Four electrons on a ring with a well

Four electrons (ħ = m = 1) move in the continuum on a ring of circumference 12, with −6 ≤ x ≤ 6, in the potential v(x) = −2χ[−0.25, 0.25], where χ is 1 on its interval and 0 elsewhere. They have the softened Coulomb repulsion w(r) = 1/√(r² + 0.25) along the chord r = (12/π)|sin(πΔx/12)|. E is the lowest singlet without flux. What does a flux Φ of half a quantum do?

Bounds, including those on w and one-electron levels, are rounded outwards (lower ones down, upper ones up). Gaps come from the printed numbers.

The lowest one-electron levels are:
Φ | orbital | free wavenumber | energy to first order in v | certified at least
0 | 1 | 0 | 0 − 0.083 | −0.379
0 | 2, 3 | ±(1/6)π | 0.137 − 0.083 ± 0.082 | 0.051, 0.136
0 | 4, 5 | ±(1/3)π | 0.548 − 0.083 ± 0.080 | 0.426, 0.544
0 | 6, 7 | ±(1/2)π | 1.234 − 0.083 ± 0.075 | 1.104, 1.224
½ | 1, 2 | ±(1/12)π | 0.034 − 0.083 ± 0.083 | −0.379, 0.034
½ | 3, 4 | ±(1/4)π | 0.308 − 0.083 ± 0.081 | 0.198, 0.306
Dropping w gives E ≥ −2 × 0.379 + 2 × 0.051 = −0.656, and w ≥ w(12/π) ≥ 0.259 for each of six pairs raises that to 0.898.

A preliminary trial state gives E ≤ 2.27. Bazley's inequality w ≥ P[P(w + c)⁻¹P]⁻¹P − c holds for any projection P and shift c > 0. If P keeps the orbital products with energy under the cutoff 2.27 + 6c, all others stay at or above 2.27, and a finite matrix gives the bound. Projected singly, the pairs in the orbitals (1,1,2,2), even or odd under exchange, would trade means for harmonic means:
pair | number | ⟨w⟩ | 1/⟨1/(w + 0.2)⟩ − 0.2
(1,1) even | 1 | 1.217 | 1.006
(1,2) odd | 3 | 0.329 − 0.019 ≈ 0.310 | 0.300
(1,2) even | 1 | 0.329 + 0.019 ≈ 0.348 | 0.309
(2,2) even | 1 | 0.754 | 0.561
First order is about −0.656 + 1.217 + 3 × 0.310 + 0.348 + 0.754 ≈ 2.593. The cutoff 3.47 keeps 324 singlets and gives 2.222. The best trial state's main configurations in the first eight orbitals have these uncertified weights.
orbitals | energy | in that matrix's lowest state | in the best trial state
(1,1,2,2) | −2 × 0.379 + 2 × 0.051 = −0.656 | 0.6483 | 0.6177
(1,2,2,4) | −0.379 + 2 × 0.051 + 0.426 = 0.149 | 0.0803 | 0.0950
(1,1,3,3) | −2 × 0.379 + 2 × 0.136 = −0.486 | 0.0755 | 0.0697
(1,1,3,5) | −2 × 0.379 + 0.136 + 0.544 = −0.078 | 0.0559 | 0.0539
(1,2,3,3) | −0.379 + 0.051 + 2 × 0.136 = −0.056 | 0.0361 | 0.0441
(1,3,3,4) | −0.379 + 2 × 0.136 + 0.426 = 0.319 | 0.0230 | 0.0275
(1,1,2,6) | −2 × 0.379 + 0.051 + 1.104 = 0.397 | 0.0103 | 0.0103
all others | – | 0.0706 | 0.0818

Rayleigh–Ritz gives upper bounds, and gaps are relative to w's effect, 2.90.
c | cutoff | states | lower | upper | gap | time
0.2 | 3.47 | 324 | 2.222 | 2.249 | 0.93% | 0.21 s
0.7 | 6.47 | 1012 | 2.2368 | 2.2443 | 0.26% | 0.95 s
At the fixed cutoff 3.47, c = 0.01 gives 2.217, c = 0.1 gives 2.219, c = 0.2 gives 2.222 and c = 0.22 gives only the omitted states' 3.47 − 6 × 0.22 = 2.15. Altogether 2.2368 ≤ E ≤ 2.2443.

The same method encloses the other states.
state | bound without w | main orbitals and weight | lower | upper | minus E
lowest triplet at Φ = 0 | −0.571 | (1,1,2,3), 63% | 2.2156 | 2.2216 | [−0.0287, −0.0152]
lowest quintet at Φ = 0 | 0.234 | (1,2,3,4), 98% | 2.47276 | 2.47342 | [0.22846, 0.23662]
lowest singlet at Φ = ½ | −0.690 | (1,1,2,2), 59% | 2.1684 | 2.1718 | [−0.0759, −0.0650]
lowest triplet at Φ = ½ | −0.526 | (1,1,2,3), 67% | 2.2671 | 2.2743 | [0.0228, 0.0375]
lowest quintet at Φ = ½ | 0.159 | (1,2,3,4), 97% | 2.41552 | 2.41622 | [0.17122, 0.17942]
The flux lowers the ground state by between 0.0438 and 0.0532. The ground state is a triplet at Φ = 0 and a singlet at Φ = ½.

Other repulsions give:
w | ground state at Φ = 0 | at Φ = ½ | shift
0.1/√(r² + 0.25) | singlet [−0.3352, −0.3337] | singlet [−0.3699, −0.3685] | [−0.0362, −0.0333]
0.25/√(r² + 0.25) | singlet [0.1269, 0.1313] | singlet [0.0914, 0.0954] | [−0.0399, −0.0315]
0.5/√(r² + 0.25) | singlet [0.8647, 0.8725] | singlet [0.8229, 0.8298] | [−0.0496, −0.0349]
1.5/√(r² + 0.25) | triplet [3.4164, 3.4246] | singlet [3.3816, 3.3875] | [−0.0430, −0.0289]